A ground-state bootstrap for a spin-½ chain with XZ and X terms

Each site n ∈ ℤ has a spin ½, with Pauli matrices Xₙ, Yₙ, Zₙ, and

H = Σₙ [XₙZₙ₊₁ − 2 Xₙ].

Without a trial state, bound ⟨Xₙ⟩ and the energy per site, e, in every translation-invariant ground state.

Bounds are rounded outwards (lower ones down, upper ones up). Widths and percentages come from the printed bounds.

A ground state is stationary and no local operator A can lower its energy, so ⟨[H, A]⟩ = 0 and ⟨A†[H, A]⟩ ≥ 0. Here

[H, Xₙ] = 2i(Xₙ₋₁Yₙ),
[H, Yₙ] = 2i(−2Zₙ − Xₙ₋₁Xₙ + ZₙZₙ₊₁),
[H, Zₙ] = 2i(2Yₙ − YₙZₙ₊₁).

A semidefinite program over locally translation-invariant density matrices on three spins gives only ⟨Xₙ⟩ ≥ −1. Each line adds one equation, or the real part of one inequality, rescaled and with its strings translated to the origin. It was picked for its gain and brevity, from up to 12 violated ones tried at that step. Its value at the previous optimum and the program's new bound follow. Any last steps that gained almost nothing are left out.
- A = Y₁Y₂ + iZ₁Y₂ − Z₁Z₂: ⟨20X₁ + 2Z₁ − 8X₁X₂ − 5X₁Z₂ − 2X₁Z₃ + 2X₁X₂Z₃⟩ ≥ 8 (was −28.00), and now ⟨Xₙ⟩ ≥ −0.021.
- A = Z₁ − 2iY₁X₂ + 2Z₁X₂: ⟨10X₁ + 8X₁X₂ − 5X₁Z₂⟩ ≥ 16 (was −6.40), and now ⟨Xₙ⟩ ≥ 0.725.
- A = Z₁X₂ − 2iZ₁Y₂ + 2Z₁Z₂: ⟨17X₁ + 2Z₁ − 9X₁X₂ − 2X₁Z₂ + Z₁Z₂⟩ ≥ 8 (was 4.25), and now ⟨Xₙ⟩ ≥ 0.811.
- A = Y₁X₂ + iZ₁X₂: ⟨4X₁ − X₁Z₂⟩ ≥ 4 (was 3.75), and now ⟨Xₙ⟩ ≥ 0.893.

Starting afresh from ⟨Xₙ⟩ ≤ 1:
- A = Y₁X₂: ⟨2Z₁X₂ + X₁X₂X₃⟩ = 0 (was 1.00), and now ⟨Xₙ⟩ ≤ 0.9187.

Starting afresh from e ≤ 2.217:
- A = 2Y₁Y₂ + iY₁Z₂ + iZ₁Y₂: ⟨16X₁ + 2Z₁ − 8X₁X₂ − 6X₁Z₂ − X₁Z₃ + 2X₁X₂Z₃ + 2X₁Z₂X₃⟩ ≥ 8 (was −26.13), and now e ≤ 0.032.
- A = Z₁ − 2iY₁X₂ + 2Z₁X₂: ⟨10X₁ + 8X₁X₂ − 5X₁Z₂⟩ ≥ 16 (was −7.95), and now e ≤ −1.792.
- A = Y₁X₂: ⟨2Z₁X₂ + X₁X₂X₃⟩ = 0 (was 1.06), and now e ≤ −1.977.

The state may be averaged over complex conjugation and over the Pauli strings that commute with H, which settles many equations. With the remaining ones that fit the window (for single strings A within it), and the inequalities of all A on k adjacent spins, the bounds are as follows. Where a smaller program happened to certify slightly more, the tables keep its bound. Widths are those of e, relative to the estimate |e| ≈ 2.21577 from the trial state below.

spins | k | equations | ⟨Xₙ⟩ | e | width / |e| | time
3 | 2 | 7 | 0.9161 to 0.9187 | −2.21583 to −2.2069 | 0.40% | 0.06 s
4 | 3 | 28 | 0.91759 to 0.91772 | −2.21583 to −2.21576 | 0.0032% | 0.5 s
5 | 3 | 121 | 0.91770 to 0.91772 | −2.21578 to −2.21576 | 0.00090% | 1 s

A matrix-product state of bond dimension 8 has ⟨Xₙ⟩ = 0.9177 and proves e ≤ −2.21577. On five spins:

conditions | ⟨Xₙ⟩
equations only | −0.918 to 0.91772
equations, k = 1 | 0.905 to 0.91772
equations, k = 2 | 0.91751 to 0.91772
equations, k = 3 | 0.91770 to 0.91772
e ≤ −2.21577 only | 0.9169 to 0.9185
equations, k = 3, e ≤ −2.21577 | 0.91770 to 0.91772

Without a trial state, the best bounds are 0.91770 ≤ ⟨Xₙ⟩ ≤ 0.91772 and −2.21578 ≤ e ≤ −2.21576. They come from the first table's row for five spins. The programs' certificates are not printed.